Cutting an 11-site piece of the triangular lattice into fragments: lower bounds in the Hubbard model

The sites, with one orbital each, lie on a triangular grid:

 1   2   3
   4   5   6
 7   8   9  10
      11

The 20 nearest-neighbour bonds are 1–2–3, 4–5–6, 7–8–9–10, 1–4, 2–4, 2–5, 3–5, 3–6, 4–7, 4–8, 5–8, 5–9, 6–9, 6–10, 8–11 and 9–11. The Hamiltonian is H = −t Σ hᵢⱼ + U Σ nᵢ↑nᵢ↓, where hᵢⱼ = Σσ (c†ᵢσ cⱼσ + h.c.) hops along a bond. Here t = 1 and U = 2, so energies are in units of t.

We bound E₀, the lowest energy of this finite lattice model with 12 electrons, using interacting pieces of at most four sites.

Bounds are rounded outwards (lower ones down, upper ones up), unless marked “about”. Gaps and percentages come from the printed numbers.

From above, the best determinant found gives −9.711 and a Lanczos vector of spin 0 over 213,444 determinants gives E₀ ≤ −10.301, with a hopping energy of −15.8. For a lower bound, put xᵢ = nᵢ − 1 and qᵢ = xᵢ²/2. Since Σxᵢ = 1, the on-site terms equal 2Σqᵢ + 1, and any multiple μ(Σxᵢ − 1) can be subtracted. If H is cut into pieces, E₀ is at least the sum of their lowest eigenvalues, each taken over all electron numbers N and spins S (Anderson's bound).

Start with the triangles. Each term is shared equally among those of the 10 pieces that contain it. Here μ = 1.8, which leaves a constant of 2.8. Like pieces share a row.

piece | how many | N, S | energy ≥
−(h₁₂ + h₁₄) − 0.5h₂₄ + 2q₁ + (2/3)q₂ + 0.5q₄ − 1.8x₁ − 0.6x₂ − 0.45x₄ | 2 | 3, 1/2 | −2.269
−h₂₃ − 0.5(h₂₅ + h₃₅) + (2/3)q₂ + q₃ + (1/3)q₅ − 0.6x₂ − 0.9x₃ − 0.3x₅ | 2 | 3, 1/2 | −1.906
−0.5(h₂₄ + h₂₅ + h₄₅) + (2/3)q₂ + 0.5q₄ + (1/3)q₅ − 0.6x₂ − 0.45x₄ − 0.3x₅ | 2 | 3, 1/2 | −1.291
−0.5(h₄₅ + h₄₈ + h₅₈) + 0.5(q₄ + q₈) + (1/3)q₅ − 0.45(x₄ + x₈) − 0.3x₅ | 2 | 3, 1/2 | −1.283
−(h₄₇ + h₇₈) − 0.5h₄₈ + 0.5(q₄ + q₈) + 2q₇ − 0.45(x₄ + x₈) − 1.8x₇ | 2 | 3, 1/2 | −2.291

So E₀ ≥ 2.8 − 2×2.269 − 2×1.906 − 2×1.291 − 2×1.283 − 2×2.291 = −15.280. The pieces' ground states disagree: ⟨h₄₈⟩ is −0.20 in {4, 7, 8} but 0.35 in {4, 5, 8} (the symmetry-averaged trial state has 0.73), and ⟨q₅⟩ is 0.064 in {2, 3, 5} but 0.259 in {5, 8, 9} (the trial state has 0.213). Moving a little of a term to the piece where it contributes the higher energy raises the sum.

The next table tunes the shares, then adds a free-electron piece that spans the whole graph (its minimum is −Σ|one-electron levels|), and then lets overlapping pieces trade terms Sᵢ·Sⱼ, xᵢxⱼ and longer hops that cancel in the sum. Each entry has its own tuned μ.

pieces | how many | sites in each | equal | tuned | free piece | trades | gap/hopping energy | seconds
bonds | 20 | 2 | −32.06 | −31.61 | −13.57 | −13.57 | 21% | 1.4
connected triples | 44 | 3 | −21.78 | −14.38 | −12.14 | −12.13 | 12% | 7.7
triangles | 10 | 3 | −15.25 | −14.40 | −12.15 | −12.14 | 12% | 1
connected sets of four | 89 | 4 | −20.21 | −12.31 | −11.62 | −11.50 | 7.6% | 77
fused triangles (joined in pairs where they share a bond) | 10 | 4 | −14.75 | −12.31 | −11.62 | −11.51 | 7.7% | 1.4

For the connected sets of four, the three steps remove 80%, 7% and 1% of the equal shares' gap. Without the free piece, the tuned bonds do worse than simply dropping U, which gives about −16.48.

Here is a whole certificate on the fused triangles, with the shares from the column “free piece” rounded. Here μ = 0.97, which leaves a constant of 1.97. Five pieces are left with no terms. Copies are images under the symmetry (1↔10, 2↔6, 4↔9, 7↔11). A piece's slack is its mean in the symmetry-averaged trial state less its bound.

piece | copies | N, S | energy ≥ | slack
−0.71h₁₂ − 0.62h₁₄ − 0.49h₂₄ − 0.2h₂₅ − 0.18h₄₅ + 2q₁ + 1.35q₂ + 0.78q₄ + 0.45q₅ − 0.76x₁ − 0.46x₂ − 0.3x₄ − 0.04x₅ | 2 | 4, 0 | −1.267 | 0.192
−0.45(h₂₃ + h₃₆) − 0.2(h₂₅ + h₅₆) − 0.38h₃₅ + 0.65(q₂ + q₆) + 2q₃ + 0.16q₅ − 0.1(x₂ + x₆) − 0.62x₃ − 0.2x₅ | 1 | 4, 0 | −0.956 | 0.265
−0.21h₄₅ − 0.7h₄₇ − 0.48h₄₈ − 0.2h₅₈ − 0.68h₇₈ + 1.22q₄ + 0.47q₅ + 2q₇ + q₈ − 0.34x₄ + 0.02x₅ − 0.97x₇ − 0.32x₈ | 2 | 4, 0 | −1.340 | 0.199
−0.29(h₁₂ + h₆,₁₀) − 0.38(h₁₄ + h₉,₁₀) − 0.55(h₂₃ + h₃₆) − 0.51(h₂₄ + h₆₉) − 0.6(h₂₅ + h₅₆ + h₅₈) − 0.62h₃₅ − 0.61(h₄₅ + h₅₉) − 0.3(h₄₇ + h₉,₁₁) − 0.52(h₄₈ + h₈₉) − 0.32(h₇₈ + h₈,₁₁) − 0.21(x₁ + x₁₀) − 0.41(x₂ + x₆) − 0.35x₃ − 0.33(x₄ + x₈ + x₉) − 0.73x₅ | 1 | free | −7.448 | 0.299

So E₀ ≥ 1.97 − 2×1.267 − 0.956 − 2×1.340 − 7.448 = −11.648. The slacks of all copies add up to 1.346, which is this certificate's gap up to rounding, and 30% of that lies in the piece on {4, 5, 7, 8} and its image. The best entry in the table of all the cuts gives −11.50 ≤ E₀ ≤ −10.301.